Two-mode Dicke model of 4 + 20 qubits with a direct dipole coupling

Qubits with Pauli matrices X, Y, Z form groups of N = 4 and 20, and Σₛ sums over group s. They couple to two untruncated modes through q = a + a†, q′ = b + b† and yₛ = ΣₛXᵢ/√Nₛ. In units of a's quantum,
H = a†a + b†b + 0.125Σ₁Zᵢ + 0.5Σ₂Zᵢ + 0.5qy₁ + 0.25qy₂ − 0.25q′y₁ + 0.25q′y₂ − 0.1y₁y₂.
Enclose the ground energy E over all spin sectors, and ⟨q²⟩.

Bounds are rounded outwards (lower ones down, upper ones up), and product states' energies are rounded up. Gaps come from the printed numbers.

With |A|² = A†A, a†a = |a − a†|²/4 + q²/4 − 1/2, so the commuting coordinates x = (q, q′, y₁, y₂) have the potential xᵀKx/4, with K = [1, 0, 1, 0.5; 0, 1, −0.5, 0.5; 1, −0.5, 0, −0.2; 0.5, 0.5, −0.2, 0]. The qubits' splittings are Δ = 0.25, 1. If each group were an oscillator (Holstein–Primakoff), the squared frequencies would be the eigenvalues of diag(1, 1, 0.25, 1)(K + diag(0, 0, 0.25, 1)), so z⁴ − 3.0625z³ + 2.365z² + 0.01375z − 0.175625 = 0 and z ≈ −0.238, 0.346, 1.24, 1.71. A negative root means that ⟨X⟩ = 0 is unstable at large N, so there is no estimate. A product state with ⟨X⟩ = 0.988, 0.35, and each mode in its best Gaussian state, gives E ≤ −11.6670. Ritz's method on 18480 permutation-symmetric states about ⟨X⟩ = 0 gives E ≤ −11.7332, a gain of C ≈ 0.0662.

From below, subtract |A|²/4 for one operator A on each mode and each qubit, as if the ground state were a Gaussian in x.
For a: A = (a − a†) + 0.964q − 0.032q′ + 1.125y₁ + 0.279y₂. Its commutator leaves (0.964 − 1)/2 = −0.018.
For b: A = (b − b†) − 0.032q + 0.967q′ − 0.366y₁ + 0.277y₂. Its commutator leaves (0.967 − 1)/2 = −0.0165.
For a qubit of group 1: A = −icY + 1.266(X − y₁/√4) + (0.073q − 0.024q′ + 0.145y₁ − 0.031y₂)/√4. Its own X has the weight 1.266 + (0.145 − 1.266)/4 = 0.98575, so c = 0.25/0.98575 ≈ 0.25361 makes the commutator supply 0.125Z. In the sum over the group, Σ(X − y/√N)² = N − y² and its cross terms cancel, so the group costs 4(c² + 1.266²)/4 ≤ 1.6671.
For a qubit of group 2: A = −icY + 1.038(X − y₂/√20) + (0.252q + 0.25q′ − 0.425y₁ + 0.96y₂)/√20. Its own X has the weight 1.038 + (0.96 − 1.038)/20 = 1.0341, so c = 1/1.0341 ≈ 0.9670245, and the cost is 20(c² + 1.038²)/4 ≤ 10.063.
Let W's rows be the linear forms in x that end each A. What is left of K is
K + diag(0, 0, 1.266², 1.038²) − WᵀW = [0.000847, 0.000544, 0.000303, 0.000251; 0.000544, 0.000811, −0.000348, 0.000325; 0.000303, −0.000348, 0.001525, 0.000002; 0.000251, 0.000325, 0.000002, 0.000313].
That is positive semidefinite, with the nonzero pivots 8.5e-4, 4.6e-4, 7.8e-4, 1.7e-4, so E ≥ −0.018 − 0.0165 − 1.6671 − 10.063 = −11.7646.

With more digits, and with parts of W left out:
restriction | lower bound | gap/C | time
no x in the modes' A (adiabatic) | −12.668 | 14 | 20 ms
W diagonal | −12.678 | 14 | 20 ms
no q or q′ in the qubits' A | −11.823 | 1.4 | 20 ms
no y in the modes' A | −12.228 | 7.5 | 20 ms
no restriction | −11.7623 | 0.44 | 20 ms

Re-optimized squares give H + 0.05q² ≥ −11.4202 and H − 0.01q² ≥ −11.8522. Subtracting E ≤ −11.7332 and dividing shows 6.26 ≤ ⟨q²⟩ ≤ 11.9 in the ground state, where a's vacuum has 1.

With one thing changed, and C taken afresh in each row:
change | product state's ⟨X⟩ | its energy | oscillator estimate | E | gap/C
mode–qubit couplings × 0.25 | 0, 0 | −10.50000 | −10.53408 | [−10.53237, −10.53219] | 0.0056
× 0.5 | 0.769, 0.102 | −10.5508 | unstable | [−10.6453, −10.6370] | 0.096
× 0.75 | 0.957, 0.197 | −10.934 | unstable | [−11.021, −10.989] | 0.58
× 1.5 | 0.998, 0.77 | −15.168 | unstable | [−15.278, −15.220] | 1.1
× 2 | 0.999, 0.922 | −22.328 | unstable | [−22.415, −22.351] | 2.8
each N × 4 | 0.988, 0.35 | −46.668 | unstable | [−46.757, −46.733] | 0.37
each N × 20 | 0.988, 0.35 | −233.341 | unstable | [−233.429, −233.406] | 0.35